Zero-point isotope shift between ⁶⁴Zn¹⁹F and ⁶⁶Zn¹⁹F

The ²Σ⁺ state of ⁶⁴Zn¹⁹F, not rotating and with electron spin ignored, is modelled in cm⁻¹ on the whole line by

H = −3.32642 d²/dx² + V, V = 28600y² − 1900y³ + 4100y⁴ − 600y⁵, y = 1 − e⁻ˣ < 1.

Here x = 1.7(r − 1.779) for a bond length r in Å, and the reduced mass 14.64594 u gives the kinetic coefficient K = 3.32642. V was fitted to CCSD(T)/def2-TZVPP energies from 1.59 to 2.18 Å (rms error 4 cm⁻¹ about its unrounded minimum) and made to keep a single well outside that range; the rounded numbers define H.

For ⁶⁶Zn¹⁹F (reduced mass 14.74828 u) V is the same and K = 3.303338. With E(K) the lowest eigenvalue, bound Δ = E(3.32642) − E(3.303338), and the rms spread of r in ⁶⁴Zn¹⁹F. All claims are about this model, not about experiment.

Bounds, including derived ones and any figure marked "at least", are rounded outwards (lower ones down, upper ones up). Percentages of Δ come from the printed bounds, and ⟨V⟩ is the printed upper bound less the kinetic energy.

Sturm's theorem gives V ≥ 28402(y − 0.00013)² − 0.07, a Morse curve, so at each K used below

E(K) ≥ 0.99987√(28402K) − K/4 − 0.07.

This is 306.42 for ⁶⁴Zn¹⁹F and 305.36 for ⁶⁶Zn¹⁹F. The state exp(−px − be⁻ˣ) has kinetic energy Kp/2. For ⁶⁴Zn¹⁹F, p = 92.45 and b = 93 give 153.76376 and ⟨V⟩ ≈ 154.13751, so E ≤ 307.90127, with energy variance 4.465. For ⁶⁶Zn¹⁹F, p = 92.75 and b = 93.3 give 153.19230 and ⟨V⟩ ≈ 153.64069, so E ≤ 306.83299, with energy variance 4.416. From V ≥ 28400y² − 2, the next levels are at least 912.5 and 909.4. Temple's inequality subtracts 4.465/604.60 and 4.416/602.57, leaving the lower bounds 307.89388 and 306.82565.

Subtracting gives −0.5 ≤ Δ ≤ 2.6 with the Morse bound, which does not even fix the sign. But H is linear in K, so E(K) is concave, and the slope Δ/0.023082 lies between those of chords reaching a distance h further out on either side, to fictitious masses. Errors in E are then multiplied by 0.023082/h, while curvature costs more as h grows. With h = 0.5, the Morse formula gives E(3.82642) ≥ 328.59 and E(2.803338) ≥ 281.36, so

(328.59 − 307.90127)/0.5 ≤ Δ/0.023082 ≤ (306.83299 − 281.36)/0.5, or 0.95 ≤ Δ ≤ 1.18.

The table repeats this with three grades of bound on E, each also calculated at the fictitious masses. The last multiplies the trial state by a sextic in y (5 ms per mass), which gives [307.8990218, 307.8990219] and [306.8307915, 306.8307917] for the two real ones.

Δ from | Morse | Temple | Temple, 7 functions
subtraction | [−0.5, 2.6] | [1.060, 1.076] | [1.0682301, 1.0682304]
h = 2 | [0.91, 1.33] | [0.94, 1.32] | [0.94, 1.32]
h = 0.5 | [0.95, 1.18] | [1.028, 1.115] | [1.028, 1.115]
h = 0.1 | [0.71, 1.42] | [1.056, 1.081] | [1.058, 1.079]
h = 0.03 | [−0.1, 2.2] | [1.058, 1.079] | [1.0639, 1.0726]
h = 0.007 | [−3.8, 6.0] | [1.041, 1.095] | [1.0658, 1.0707]

With the Morse bound, chords at h = 0.5 narrow the width from 290% of Δ to 22%. With Temple's, subtraction (1.5% of Δ) beats the best chords (2.0%, at h = 0.03). With 7 functions, subtraction (2.8×10⁻⁵% of Δ) beats the best chords (0.46%, at h = 0.007). The table's best ends give 1.0682301 ≤ Δ ≤ 1.0682304 cm⁻¹. The harmonic rule √28600·(√3.32642 − √3.303338) = 1.07200 is too high by at least 0.0037; less the Morse term 0.023082/4 it is 1.06623, too low by at least 0.0020.

The slope dE/dK is ⟨−d²/dx²⟩. Chords to K = 3.32642 ± 0.003, with 11 functions, put it between 46.1886 and 46.2096, so Heisenberg's inequality gives Var x ≥ 1/(4·46.2096). In the other direction, the sum rule Σₙ(Eₙ − E₀)|x₀ₙ|² = 3.32642 gives Var x ≤ 3.32642/(E₁ − E₀). From V ≥ 28500(y − 0.0006)² − 2, E₂ ≥ 1515, and Lehmann's method with 10 functions proves E₁ − E₀ ≥ 610.926. Dividing by the scale 1.7 Å⁻¹, the rms spread of r in ⁶⁴Zn¹⁹F lies in [4.326, 4.341] pm. A grid solution has 4.334 pm, with 0.62% of the sum rule beyond n = 1 (both uncertified). The harmonic value 4.31955 pm is too low by at least 0.0064 pm.

Gaps and ratios use the printed bounds unless stated. Intermediate decimals and uncertified values are each rounded from full precision.